Ground state of 9 particles with the Coulomb repulsion 1/r on a sphere under gravity

9 identical classical particles lie on the sphere ρ² + z² = 1, each with the energy U = (1 + z) (ρ is the distance from the z axis). Each of the 36 pairs adds v = 1/r, with r the straight-line distance. Enclose the lowest energy E₀ over all configurations.

Bounds are rounded outwards (lower ones down, upper ones up). Gaps come from the printed bounds.

The tangent in r² at r = 1.5 gives v ≥ 1 − 0.14815r² (rounded outwards). All points lie in a ball of squared radius 1, so Σ_pairs r² ≤ 81, while U ≥ 0, and E₀ ≥ 23.99.

The best of 600 numerical descents (point group C3v), with its particles grouped by place on the meridian, and with distances and energies from the unrounded positions:
particles | ρ | z | azimuths φ (°) | nearest r | ΣU | Σv within
3 | 0.902 | 0.432 | 0 120 240 | 1.153 | 4.2973 | 1.9209
3 | 0.971 | −0.238 | 60 180 300 | 1.019 | 2.2854 | 1.7834
3 | 0.596 | −0.803 | 0 120 240 | 1.019 | 0.5909 | 2.9064
Pairs between rows add 6.7101 (1 with 2), 5.6947 (1 with 3), 7.6882 (2 with 3). The total, verified and rounded up, gives E₀ ≤ 33.878.

Let K(x, x′) = Σ_m K_m(s, s′) cos m(φ − φ′), s being the place on the meridian. If each K_m is a positive semidefinite form in a few functions of s, then Σ_ij K, with i = j included, is a sum of squares. Subtracting it and sharing the one-body terms among the pairs gives E₀ ≥ 36 min [v − 2K(x, x′) + W(x) + W(x′)] with W = [U − K(x, x)]/8. With functions adapted to the trial configuration above, a semidefinite program picks K at sampled positions, and the minimum is then bounded rigorously on small cells that cover all positions. Its dual, the relaxed optimum, is a pair distribution that no configuration need have. The table gives its (uncertified) particle count and mean z in zones cut midway between the rows above. Gaps are relative to 9a|v′(a)| = 8.82, with a = 1.02 the median nearest distance.
functions for m = 0, 1, … | relaxed optimum | lower bound | gap | seconds
3 2 | 0.01 at 0.7, 8.97 at −0.32, 0.02 at −0.76 | 31.43 | 28% | 5.5
5 2 2 | 1.68 at 0.47, 3.78 at −0.09, 3.54 at −0.79 | 33.120 | 8.6% | 4.7
6 4 3 2 1 | 3.54 at 0.38, 2.24 at −0.33, 3.22 at −0.75 | 33.823 | 0.62% | 5.3
8 6 5 4 3 2 1 | 2.98 at 0.47, 3.33 at −0.33, 2.69 at −0.77 | 33.845 | 0.37% | 6.3
11 9 8 6 5 5 4 3 2 | 3.31 at 0.41, 3.33 at −0.37, 2.36 at −0.81 | 33.857 | 0.24% | 7.4

Of the best kernel's gap of 0.021 (with shares from unrounded values), 47% is the trial's Σ_ij K, led by m = 3 (40%) and m = 0 (6%). Passing from sampled positions to whole cells loses 12%, and the rest is pairs above the minimum.

The number n of particles with z > cos(11π/16) ≈ −0.556 is 6 in the trial and 6.64 in the best kernel's relaxed optimum. Once n is fixed, pairs with two, one or no particles there can have separate minima. For n = 6 a new kernel gives 15 × 0.940506 + 18 × 0.940477 + 3 × 0.940481 ≥ 33.857. One more kernel is made for n = 0 to 5 together and one for n = 7 to 9 together (22 s in all), and each n takes the best bound from any kernel, the earlier ones included:
n | E, at least
0 | 33.864
1 | 33.863
2 | 33.862
3 | 33.860
4 | 33.859
5 to 7 | 33.857
8 to 9 | 33.858
No value of n is ruled out. In all, 33.857 ≤ E₀ ≤ 33.878, a gap of 0.24% against the tangent's 112%.